6 repelling beads joined by 11 springs

Classical beads a to f move in three dimensions. Each of the springs ab, ad, af, bc, be, bf, cd, ce, cf, de, ef has the energy r²/2, and each of the 15 pairs of beads adds 1/r, r being their distance. Springs can cross. Enclose the lowest energy E₀.

Bounds are rounded outwards (lower ones down, upper ones up), the best c down, and energies in other dimensions up. Unless stated otherwise, gaps come from the printed bounds.

For any w > 0, 1/r ≥ m(w) − wr²/2 with m = (3/2)w^(1/3), and equality at w = 1/r³. Giving each pair a weight w leaves Σ m(w) plus a quadratic form in the positions, with the matrix Ω = L − L(w), where L is the springs' graph Laplacian and L(w) that of the weights. So Ω ⪰ 0 proves E₀ ≥ Σ m(w).

Equal weights. The degrees are 3, 4, 4, 3, 4, 4, and det(λ − L) = λ(λ − 3)²(λ − 5)²(λ − 6). Its lowest nonzero root, 3, must cover the eigenvalue 6w of L(w), so w = 0.5 and E₀ ≥ 17.85.

Paths. There are 11, 4 pairs at graph distances D = 1, 2. Try w = c/D³. By Cauchy–Schwarz a pair's r² is at most D times the sum of r² along a shortest path, so it loads each spring there by c/D², shared equally among such paths. The loads, divided by c, are
ad: 1 + (4/3)/4 = 1.3333
ab af cd de: 1 + 1/4 = 1.25
bc be cf ef: 1 + (2/3)/4 = 1.1667
bf ce: 1
Loads up to 1 keep Ω ⪰ 0, so c ≈ 0.7500. The unrounded c gives m ≈ 1.3628, 0.6814 and E₀ ≥ 17.71. Testing Ω directly allows c = 0.8888, for 18.74.

Free weights. E is convex in the Gram matrix of the beads, so its minimum in 5 dimensions is easy to find, and its unrounded distances give the best w, here rounded down.
pairs | D | r | w | m | r in 3D
ab af cd de | 1 | 1.122 | 0.708 | 1.3369 | 1.11
ad | 1 | 1.195 | 0.585 | 1.2545 | 1.21
bc be cf ef | 1 | 1.079 | 0.795 | 1.3896 | 0.95–1.28
bf ce | 1 | 0.940 | 1.2 | 1.5940 | 0.87
ac ae bd df | 2 | 1.508 | 0.291 | 0.9940 | 1.54
Ω has the diagonal 0.417, 0.211, 0.211, 0.417, 0.211, 0.211, and exact elimination finds only the positive pivots 0.417, 0.007, 0.008, 0.003, 0.003. So E₀ ≥ 19.32. Weights of 14 digits (<0.01 s) give 19.33, and with the best of 150 descents in 3D,
19.33 ≤ E₀ ≤ 19.50.

Relative to the upper bound, the gap is 8.5% with equal weights, 9.2% with paths, 3.9% with the best c and 0.87% with free weights. The relaxed optimum spans 4 dimensions (numerically), with Σx² = 1.44, 1.34, 0.442, 0.442 along its principal axes. The trial has Σx² = 1.62, 1.38, 0.754. Of the gap, from unrounded values, 2.0% is the quadratic form Ω, and the tangents lose 98.0%, led by the rows of bc (84.4%), bf (12.1%) and ac (1.2%). The best energies found in 1D (24.08) and in 2D (20.22) obey the same bound.